Building Bazley's bound for ¹A₁, ³A₁ and ³E in two electrons on charges 3/2, 1/2, 3/2, 3/2 and 3/2 (trigonal bipyramid, R = 1.5 bohr)

Two electrons move in the continuum around fixed point charges: X(1) and X(2) are the poles of a trigonal bipyramid with every edge R, and X(3), X(4) and X(5) go round its equator, where R = 1.5. In atomic units Ĥ = h₁ + h₂ + 1/r₁₂, with h = −∇²/2 − (3/2)/r_X(1) − (1/2)/r_X(2) − (3/2)/r_X(3) − (3/2)/r_X(4) − (3/2)/r_X(5). Energies omit the Coulomb energy among the centres, 3·(3/4)/1.5 + 6·(9/4)/1.5 + (3/4)/2.449 ≈ 10.806. The point group is C3v, with X(1) at (0, 0, 1.04), X(2) at (0, 0, −1.41) and X(3) at (0.87, 0, −0.19) and the others placed by symmetry. In each of the sectors ¹A₁ (totally symmetric), ³A₁ and ³E (transforming like x), the levels are E₀ ≤ E₁ ≤ …, with each multiplet counted once. Which configurations carry the lower bound on E₀?

Bounds are rounded outwards (lower ones down, upper ones up). Gaps and percentages come from the printed numbers.

The states of h below −1.01 are counted by the eigenvalues above 1 of its Birman–Schwinger kernel. Expanding that in 1425 Sturmians, with a bound on the rest, shows that eigenvalue number 30 is at most 0.951, so there are only 29: 10×a₁ + 9×e + a₂. Gaussian orbitals |i⟩ approximate those, and 2×a₁ + 2×e more, marked °, allow for correlation. Bounds on their residuals prove h ≥ Σ eᵢ|i⟩⟨i| − 1.01(1 − P), where P projects on all 35. These are the main ones used below, with their radius about the centre of charge, their mean inverse distance from each kind of centre (which shows where they sit) and their e:

orbital | √⟨r²⟩ | ⟨1/r_X(1)⟩ | ⟨1/r_X(2)⟩ | ⟨1/r_X(3)⟩ | e
1a₁ | 0.993 | 0.97 | 0.67 | 1.05 | −5.167
2a₁ | 1.33 | 1.45 | 0.65 | 0.75 | −3.736
1e | 1.28 | 0.67 | 0.62 | 1.04 | −3.731
3a₁ | 1.90 | 0.65 | 0.94 | 0.63 | −2.507
4a₁ | 2.0 | 0.62 | 0.56 | 0.61 | −2.344
2e | 1.9 | 0.60 | 0.46 | 0.64 | −2.209
3e | 2.0 | 0.56 | 0.54 | 0.58 | −2.097
4e | 2.7 | 0.41 | 0.41 | 0.49 | −1.795
5a₁ | 2.8 | 0.57 | 0.41 | 0.43 | −1.788
6a₁ | 3.1 | 0.47 | 0.44 | 0.43 | −1.412
11a₁° | 2.6 | 0.85 | 0.52 | 0.70 | −0.732

Without repulsion a configuration has its bare energy, the sum of its e. A state with an electron outside P is only known to lie above −5.167 − 1.01 = −6.177, a ceiling on every bound from these orbitals. Bazley's projection restores part of the repulsion: by Cauchy–Schwarz, 1/r₁₂ is at least the operator that is (Q r₁₂ Q)⁻¹ on a set Q of configurations and 0 elsewhere, so that replacement lowers every level. A bound is set either by an eigenvalue of the matrix inside Q or by something left outside. Q starts from the lowest configuration. Each later step adds the lowest one outside if that holds the bound down, and otherwise the one that gains most at that step. The first few give a certificate: with their bare energies D on a diagonal and a rounded matrix M ≥ Q r₁₂ Q, completing squares in D + M⁻¹ − x leaves as many negative ones as there are eigenvalues below x. That is done with the exact M⁻¹ and shown rounded, without terms under 0.0005, and rounding M and x can leave it a little below the table's row for the same configurations. The conclusions use each table's last row, and not these short certificates.

¹A₁ has 12·13/2 (a₁⊗a₁) + 11·12/2 (e⊗e) + 1·2/2 (a₂⊗a₂) = 145 configurations. From above, 128 correlated Gaussians give −9.4167, which leaves 0.9173 to recover from bare (1a₁)².

added to Q | its bare energy | bound set by | E₀ ≥ | recovered
(1a₁)² | −5.167 − 5.167 = −10.334 | Q's matrix | −9.560 | 84.4%
(1e)² | −3.731 − 3.731 = −7.462 | Q's matrix | −9.532 | 87.4%
1a₁ 3a₁ | −5.167 − 2.507 = −7.674 | Q's matrix | −9.518 | 89.0%
(2a₁)² | −3.736 − 3.736 = −7.472 | Q's matrix | −9.507 | 90.2%
1a₁ 4a₁ | −5.167 − 2.344 = −7.511 | Q's matrix | −9.497 | 91.2%
1e 4e | −3.731 − 1.795 = −5.526 | Q's matrix | −9.492 | 91.8%
1a₁ 11a₁° | −5.167 − 0.732 = −5.899 | Q's matrix | −9.488 | 92.2%
all 145 |  | Q's matrix | −9.459 | 95.4%

For the first three, with x = −9.519:

rows of M | rows of M⁻¹, to four decimals | diagonal of D + M⁻¹ − x
1.293  −0.302  −0.238 | 0.8298  0.1630  0.0996 | 0.0148
−0.302  1.534  0.005 | 0.1630  0.6839  0.0179 | 2.7409
−0.238  0.005  1.975 | 0.0996  0.0179  0.5183 | 2.3633

The quadratic form is about 2.741(v₂ + 0.059v₁ + 0.007v₃)² + 2.363(v₃ + 0.042v₁)² + 0.0010v₁². Outside Q nothing is below 1a₁ 2a₁ at −8.903, so E₀ ≥ −9.519, against the table's −9.518.

³A₁ has 12·11/2 (a₁⊗a₁) + 11·10/2 (e⊗e) = 121 configurations. From above, 128 correlated Gaussians give −8.2676, which leaves 0.6354 to recover from bare 1a₁ 2a₁.

added to Q | its bare energy | bound set by | E₀ ≥ | recovered
1a₁ 2a₁ | −5.167 − 3.736 = −8.903 | Q's matrix | −8.329 | 90.3%
2a₁ 3a₁ | −3.736 − 2.507 = −6.243 | Q's matrix | −8.315 | 92.5%
1a₁ 5a₁ | −5.167 − 1.788 = −6.955 | Q's matrix | −8.309 | 93.5%
1e 3e | −3.731 − 2.097 = −5.828 | Q's matrix | −8.306 | 94.0%
2a₁ 6a₁ | −3.736 − 1.412 = −5.148 | Q's matrix | −8.303 | 94.4%
2a₁ 11a₁° | −3.736 − 0.732 = −4.468 | Q's matrix | −8.300 | 94.9%
1e 2e | −3.731 − 2.209 = −5.940 | Q's matrix | −8.298 | 95.2%
all 121 |  | Q's matrix | −8.286 | 97.1%

For the first three, with x = −8.31:

rows of M | rows of M⁻¹, to four decimals | diagonal of D + M⁻¹ − x
1.743  −0.363  −0.258 | 0.5986  0.0833  0.0507 | 0.0056
−0.363  2.499  0.179 | 0.0833  0.4136  −0.0191 | 2.4806
−0.258  0.179  2.754 | 0.0507  −0.0191  0.3691 | 1.7241

The quadratic form is about 2.481(v₂ + 0.034v₁ − 0.008v₃)² + 1.724(v₃ + 0.030v₁)² + 0.0012v₁². Outside Q nothing is below 1a₁ 3a₁ at −7.674, so E₀ ≥ −8.31, against the table's −8.309.

³E has 12·11 (a₁⊗e) + 11·10/2 (e⊗e) + 11·1 (e⊗a₂) = 198 configurations. From above, 128 correlated Gaussians give −8.2514, which leaves 0.6466 to recover from bare 1a₁ 1e.

added to Q | its bare energy | bound set by | E₀ ≥ | recovered
1a₁ 1e | −5.167 − 3.731 = −8.898 | Q's matrix | −8.315 | 90.2%
1e 4a₁ | −3.731 − 2.344 = −6.075 | Q's matrix | −8.305 | 91.7%
1a₁ 4e | −5.167 − 1.795 = −6.962 | Q's matrix | −8.299 | 92.6%
1e 2e | −3.731 − 2.209 = −5.940 | Q's matrix | −8.296 | 93.1%
1e 3a₁ | −3.731 − 2.507 = −6.238 | Q's matrix | −8.293 | 93.6%
1e 11a₁° | −3.731 − 0.732 = −4.463 | Q's matrix | −8.291 | 93.9%
1e 6a₁ | −3.731 − 1.412 = −5.143 | Q's matrix | −8.288 | 94.3%
all 198 |  | Q's matrix | −8.271 | 97.0%

For the first three, with x = −8.3:

rows of M | rows of M⁻¹, to four decimals | diagonal of D + M⁻¹ − x
1.715  −0.286  −0.254 | 0.6024  0.0702  0.0515 | 0.0044
−0.286  2.322  0.179 | 0.0702  0.4410  −0.0224 | 2.6660
−0.254  0.179  2.727 | 0.0515  −0.0224  0.3730 | 1.7110

The quadratic form is about 2.666(v₂ + 0.026v₁ − 0.008v₃)² + 1.711(v₃ + 0.030v₁)² + 0.0010v₁². Outside Q nothing is below 2a₁ 1e at −7.467, so E₀ ≥ −8.3, against the table's −8.299.

Taking out of the full Q every configuration with an orbital of one symmetry lowers the bounds by:

orbitals | ¹A₁ | ³A₁ | ³E
a₁ | 0.875 (to bare (1a₁)²) | 0.617 (to bare 1a₁ 2a₁) | 0.627 (to bare 1a₁ 1e)
e | 0.037 | 0.009 | 0.627 (to bare 1a₁ 1e)
a₂ | under 0.001 | unused | under 0.001

The full bounds took 30 s. In the vector that attains each (uncertified), the slack comes from the projected repulsion and from replacing h by e. Those two parts reach from the unrounded bound up to that vector's own true energy, and so need not add up to the gap to the Gaussians' upper bound. That gap is also given relative to the ionization energy (the ion's ground energy, from a separate trial function, less this level's upper bound: −5.166 + 9.416 = 4.250 for ¹A₁, −5.166 + 8.267 = 3.101 for ³A₁, −5.166 + 8.251 = 3.085 for ³E).

sector | leading weights | true − projected repulsion | ⟨h₁ + h₂⟩ − bare | gap
¹A₁ | (1a₁)² 0.987, (1e)² 0.0044, 1a₁ 3a₁ 0.0025 | 0.8875 − 0.8381 = 0.0494 | 0.0027 | 0.0423 (1.0%)
³A₁ | 1a₁ 2a₁ 0.995, 2a₁ 3a₁ 0.0017, 1a₁ 5a₁ 0.0012 | 0.6240 − 0.6060 = 0.0180 | 0.0028 | 0.0184 (0.59%)
³E | 1a₁ 1e 0.995, 1a₁ 4e 0.0013, 1e 4a₁ 0.0010 | 0.6344 − 0.6162 = 0.0182 | 0.0036 | 0.0196 (0.64%)